Sums of squares for a spin-½ chain with XX, XZ, ZX and Z terms

Each site n ∈ ℤ has a spin ½, with Pauli matrices Xₙ, Yₙ, Zₙ, and

H = Σₙ [−XₙXₙ₊₁ − XₙZₙ₊₁ − ZₙXₙ₊₁ − 2 Zₙ].

Bound the ground-state energy per site, e, by writing H as a constant plus squares.

Bounds are rounded outwards (lower ones down, upper ones up), but values after ≈ are rounded to the nearest. Gaps come from the printed numbers.

Term by term, e ≥ −5. Anticommuting terms do better, with a term shared among its translates where that helps: (−X₁X₂ − X₁Z₂ − 2Z₁)² = 6 and (−0.5Z₁X₂ − 0.5Z₂X₃)² = 0.5, so e ≥ −√6 − √0.5 ≥ −3.157.

A square A†A has a nonnegative mean, and a Pauli string's lies in [−1, 1]. Write ≃ for equality once summed over translates.
A = 5 − 8Z₁ + 6iY₁Z₂ has A†A = 125 − 80Z₁ − 96X₁Z₂.
B = 11 − 7Z₂ − 6X₁X₂ − 6Z₁X₂ has B†B = 242 − 154Z₂ − 132X₁X₂ − 132Z₁X₂ ≃ 242 − 154Z₁ − 132X₁X₂ − 132Z₁X₂.
The summand of H is then ≃ (1/96) A†A + (1/132) B†B − 301/96, so e ≥ −301/96 ≈ −3.1354.

A better choice:
C = 11 − 9Z₂ − 2Z₃ − 4X₁X₂ − 5Z₁X₂ + 3Z₂Z₃ has C†C = 256 − 210Z₂ − 98Z₃ − 88X₁X₂ − 110Z₁X₂ + 102Z₂Z₃ + 16X₁X₂Z₃ + 20Z₁X₂Z₃ ≃ 256 − 308Z₁ − 88X₁X₂ − 110Z₁X₂ + 102Z₁Z₂ + 16X₁X₂Z₃ + 20Z₁X₂Z₃.
D = 5 + 6X₁ + 7Z₁ − 8X₂ − 5Z₂ − 4X₁Z₂ − 5Z₁Z₂ + 2iY₂Z₃ has D†D = 244 + 100X₁ + 120Z₁ − 80X₂ − 168Z₂ − 96X₁X₂ − 100X₁Z₂ − 112Z₁X₂ − 120Z₁Z₂ − 20X₂Z₃ + 32Z₂Z₃ − 16X₁X₂Z₃ − 20Z₁X₂Z₃ ≃ 244 + 20X₁ − 48Z₁ − 96X₁X₂ − 120X₁Z₂ − 112Z₁X₂ − 88Z₁Z₂ − 16X₁X₂Z₃ − 20Z₁X₂Z₃.
E = 2 − X₁ − 2X₂ + 7Z₃ + X₁X₂ − 4X₂Z₃ − 6Z₂Z₃ has E†E = 111 − 8X₁ − 66X₂ − 84Z₂ + 44Z₃ + 8X₁X₂ − 44X₂Z₃ − 24Z₂Z₃ − 22X₁Z₃ + 22X₁X₂Z₃ + 12X₁Z₂Z₃ ≃ 111 − 74X₁ − 40Z₁ + 8X₁X₂ − 44X₁Z₂ − 24Z₁Z₂ − 22X₁Z₃ + 22X₁X₂Z₃ + 12X₁Z₂Z₃.
F = 11 + 5X₁ − 7X₂ − 9Z₂ + 2Z₃ − 3X₁X₂ − 5X₁Z₂ − 2X₂Z₃ has F†F = 318 + 242X₁ − 192X₂ − 248Z₂ + 72Z₃ − 136X₁X₂ − 200X₁Z₂ − 72X₂Z₃ − 36Z₂Z₃ + 32X₁Z₃ − 32X₁X₂Z₃ − 20X₁Z₂Z₃ ≃ 318 + 50X₁ − 176Z₁ − 136X₁X₂ − 272X₁Z₂ − 36Z₁Z₂ + 32X₁Z₃ − 32X₁X₂Z₃ − 20X₁Z₂Z₃.
The summand of H is then ≃ 0.00467 C†C + 0.00424 D†D + 0.0021 E†E + 0.00146 F†F − 2.92746 − 0.0024 X₁ − 0.01716 Z₁ − 0.00024 X₁X₂ − 0.00168 X₁Z₂ − 0.01142 Z₁X₂ − 0.00026 Z₁Z₂ − 0.00052 X₁Z₃ − 0.00636 X₁X₂Z₃ + 0.004 X₁Z₂Z₃ − 0.0086 Z₁X₂Z₃, so e ≥ −2.9801, after subtracting the sizes of the leftover strings.

Matrix-product states of bond dimension χ give e ≤ −2.946002 (χ = 2) and −2.946010 (χ = 4 to 32). From its unrounded means, the best has ⟨C†C⟩ = 0.58, ⟨D†D⟩ = 0.60, ⟨E†E⟩ = 0.49 and ⟨F†F⟩ = 0.82. With their weights these contribute 0.0027 + 0.0025 + 0.0010 + 0.0012 = 0.0074 to its excess of about 0.0341 over −2.9801, and the leftover strings the rest. The best product state found has −2.930283, which puts the correlation energy at about 0.015727. Gaps to −2.946010 below are fractions of that.

A semidefinite program finds the best squares built from all strings, of limited length, in a window of sites, with leftover terms of H bounded by their size:

most factors | most sites spanned | window | strings | e ≥ | gap | time
1 | 1 | 4 | 13 | −2.966 | 127% | 0.02 s
1 | 1 | 12 | 37 | −2.965 | 121% | 0.04 s
2 | 2 | 4 | 40 | −2.946034 | 0.15% | 0.04 s
2 | 2 | 10 | 112 | −2.946016 | 0.038% | 0.5 s
2 | 3 | 6 | 100 | −2.946012 | 0.013% | 0.3 s

So −2.946012 ≤ e ≤ −2.946010. The lower bound comes from the row (2, 3, 6), by a separate certificate that is not printed.

uncertified mean | best row's optimum | trial state
XₙXₙ₊₁ | 0.395 | 0.395
XₙZₙ₊₁ | 0.531 | 0.531
ZₙXₙ₊₁ | 0.531 | 0.531
Zₙ | 0.744 | 0.744
Xₙ | 0.659 | 0.659
ZₙZₙ₊₁ | 0.523 | 0.523
XₙZₙ₊₂ | 0.488 | 0.488
XₙXₙ₊₁Zₙ₊₂ | 0.316 | 0.316
XₙZₙ₊₁Zₙ₊₂ | 0.379 | 0.379